Error bounds on the dipole moment μ_z of triplet ozone

Ozone, O₃, lies in the yz plane, with z pointing from O along the bisector of its two equal bonds. It has O–O′ = 1.29 Å and ∠O′OO′ = 130°. Ĥ is the Coulomb Hamiltonian of 14 electrons (10 more are frozen) in 10 orbitals: 4a₁² 5a₁² 1b₁² 3b₂² 1a₂² 4b₂² 6a₁¹ 2b₁¹ of Hartree–Fock (ROHF) in cc-pVDZ, and the 2 virtual combinations closest to the STO-3G space. Its rounded integrals define a finite-basis problem, not the continuum one. Energies are in mEh, with totals counted from E(ROHF) = −224.237 Eh. The spin-averaged Fock levels are 4a₁ −1074 (70% on O′), 5a₁ −790 (52% on O), 1b₁ −782 (52% on O′), 3b₂ −774 (68% on O′), 1a₂ −554 (100% on O′), 4b₂ −525 (100% on O′), 6a₁ −310 (74% on O′), 2b₁ −255 (52% on O), 7a₁ 326 (66% on O′) and 5b₂ 531 (56% on O′). Percentages are uncertified weights of orbitals on sets of like atoms and, below, of vectors in excitations i → a of the ROHF determinant (only the largest are listed).

ψ is the lowest of 1748 ³B₁ states (in C₂v), and A is the dipole moment μ_z, Σqz over all charges q, about the centre of nuclear charge (in D). Operators are projected on these states. Enclose ⟨A⟩ in ψ from the means E, a and standard deviations σ, Δ of Ĥ, A in trial states φ: Ritz vectors in the Hartree–Fock determinant's Krylov spaces. A sharp floor under the second level may be used. Bounds are rounded outwards. Widths are taken from the printed bounds; other table entries, intermediate steps and diagnostics use unrounded values.

As an exception, ratios quoted in the text come from the printed numbers. Bounds on sin θ and the margin after ± are rounded up, and the worst-case cos θ down.

The one-electron matrix of A has the rounded eigenvalues −2.22, −1.52, −0.91, −0.83, −0.82, −0.66, 0.58, 1.51, 1.77, 2.74, and the frozen electrons add 0.90. Filling the unrounded ones from either end with 8 up spins and 6 down spins gives A₋ = −11 ≤ A ≤ A₊ = 9.4. Shell by shell, ROHF gives 0.8955 (frozen electrons) − 2×0.1757 (4a₁) + 2×0.9326 (5a₁) + 2×0.3646 (1b₁) − 2×0.4430 (3b₂) − 2×0.8261 (1a₂) − 2×0.7338 (4b₂) − 0.0860 (6a₁) + 0.4899 (2b₁) ≈ −0.463. The determinant's Δ² = 2.06² (4a₁ → 6a₁) + 2×1.31² (3b₂ → 5b₂) + 1.34² (1b₁ → 2b₁) + 2×0.752² (5a₁ → 7a₁) + 0.973² (5a₁ → 6a₁) + … ≈ 3.41², and its σ² = 475² is 11% 1b₁ 3b₂ → 2b₁ 5b₂, 8.0% 5a₁ 3b₂ → 7a₁ 5b₂ and 7.8% 3b₂² → 5b₂². The second ³B₁ level (50% 1a₂ 4b₂ → 6a₁ 2b₁), rounded down, is β = 46. A verified Cholesky factorization of Ĥ − β plus a rank-one term proves that only ψ lies below it (this step needs the whole matrix, and is not timed below).

Write ψ = φ cos θ + χ sin θ, with χ ⊥ φ. Any admixture of levels above β adds to the spread of φ's energy, so (Temple, Eckart) tan θ ≤ σ/(β − E), which for Krylov 4 is 95.31/(46 + 153.6): at worst, sin θ = 0.4310 and cos θ = 0.9023. If B ⪰ 0 has mean b in φ, Cauchy–Schwarz gives ⟨B⟩ ≥ ⟨ψ|B|φ⟩²/b ≥ (b cos θ − Δ sin θ)²/b for a positive bracket (Weinhold). Here a = −0.39 and Δ = 2.767. For B = A + 11 the bracket is 10.61×0.9023 − 2.767×0.4310 = 8.38, so ⟨A⟩ ≥ −11 + 8.38²/10.61 ≈ −4.4. For B = 9.4 − A the bracket is 9.79×0.9023 − 2.767×0.4310 = 7.64, so ⟨A⟩ ≤ 9.4 − 7.64²/9.79 ≈ 3.5. Without Δ, the bound a ± (A₊ − A₋) sin θ = −0.39 ± 8.80 is 2.2 times as wide.

The same steps for each trial state, with the milliseconds taken to find it, give:
φ | dimension | ms | E | σ | a | Δ | sin θ ≤ | lower | upper
ROHF | 1 | <0.1 | 0.0 | 475 | −0.46 | 3.41 | 0.996 | A₋ | A₊
Krylov 2 | 2 | 3 | −125.2 | 220 | −0.43 | 2.86 | 0.789 | −9.3 | 8.0
Krylov 4 | 4 | 5 | −153.6 | 95.3 | −0.39 | 2.77 | 0.431 | −4.4 | 3.5
Krylov 6 | 6 | 7 | −159.9 | 65.2 | −0.35 | 2.80 | 0.303 | −2.9 | 2.1
Krylov 8 | 8 | 9 | −163.2 | 38.0 | −0.27 | 2.78 | 0.179 | −1.6 | 1.0
Krylov 12 | 12 | 13 | −164.1 | 7.01 | −0.21 | 2.77 | 0.0334 | −0.41 | −0.01
Krylov 16 | 16 | 16 | −164.2 | 1.90 | −0.21 | 2.77 | 0.00904 | −0.27 | −0.16
Krylov 24 | 24 | 24 | −164.2 | 0.0494 | −0.2124 | 2.77 | 0.000236 | −0.2137 | −0.2110

The ROHF value, −0.46346, is first excluded by Krylov 12, and Krylov 24 proves that correlation in this space raises ⟨A⟩ by 0.2497 to 0.2525 D. ⟨A⟩ is negative, as Krylov 12 is the first to prove. The width at Krylov 24 is 1.1% of 0.251, the distance from ROHF's −0.463 to the uncertified true −0.212.

Diagonalization (uncertified) gives E₀ = −164.17 and ⟨A⟩ = −0.21234, and locates the slack. For some of the trial states, the table compares the bound on sin θ that an exact E₀ would allow with the true value, and then shows what the error χ is made of and how much it changes ⟨A⟩:
φ | E − E₀ | Eckart's √((E − E₀)/(β − E₀)) | true sin θ | χ | cosine of χ and (A − a)φ | linear term, sin 2θ ⟨χ, Aφ⟩ | ⟨A⟩ − a
Krylov 4 | 11 | 0.23 | 0.19 | 46% singles | 0.16 | 0.17 | 0.18
Krylov 6 | 4.3 | 0.15 | 0.12 | 47% doubles | 0.20 | 0.13 | 0.13
Krylov 8 | 1.0 | 0.070 | 0.049 | 57% doubles | 0.21 | 0.056 | 0.056
Krylov 12 | 0.047 | 0.016 | 0.012 | 56% doubles | 0.021 | 0.0014 | 0.0014
Krylov 16 | 0.0026 | 0.0036 | 0.0023 | 49% singles | 0.11 | 0.0014 | 0.0014

At Krylov 6, the bound on sin θ is 2.5 times the truth: it allows for an error only 210 above E₀, while the root-mean-square excitation is 557.

With Krylov 24's sin θ ≤ 0.000236, other observables are bounded too:
observable | range | ROHF | a | Δ | lower | upper
O–O′ midpoint density, the density of all electrons halfway between those nuclei, averaged over the 2 such bonds (in a₀⁻³) | [0.265, 0.438] | 0.4137 | 0.414345 | 0.0229 | 0.414334 | 0.414356
electron repulsion, Σ1/r_ij over pairs of the 14 active electrons (in Eh) | [38.69, 47.09] | 39.3994 | 39.30250 | 0.708 | 39.30216 | 39.30284

Varying O–O′, with new orbitals, Krylov 24 gives:
O–O′ | β − E | σ | sin θ ≤ | range | a | Δ | lower | upper
1.10 Å | 356 | 0.0129 | 3.63×10⁻⁵ | [−10, 9.8] | −0.56409 | 2.68 | −0.56429 | −0.56389
1.29 Å | 210 | 0.0494 | 0.000236 | [−11, 9.4] | −0.2124 | 2.77 | −0.2137 | −0.2110
1.50 Å | 111 | 0.859 | 0.00771 | [−11.9, 9.4] | −0.116 | 2.80 | −0.161 | −0.072
1.70 Å | 53 | 4.55 | 0.0856 | [−12.7, 10] | −0.1 | 2.66 | −0.7 | 0.5
2.10 Å | 5 | 39.7 | 0.992 | [−15, 11.2] | −0.03 | 2.01 | A₋ | A₊

So ⟨A⟩ rises at each step up to 1.50 Å.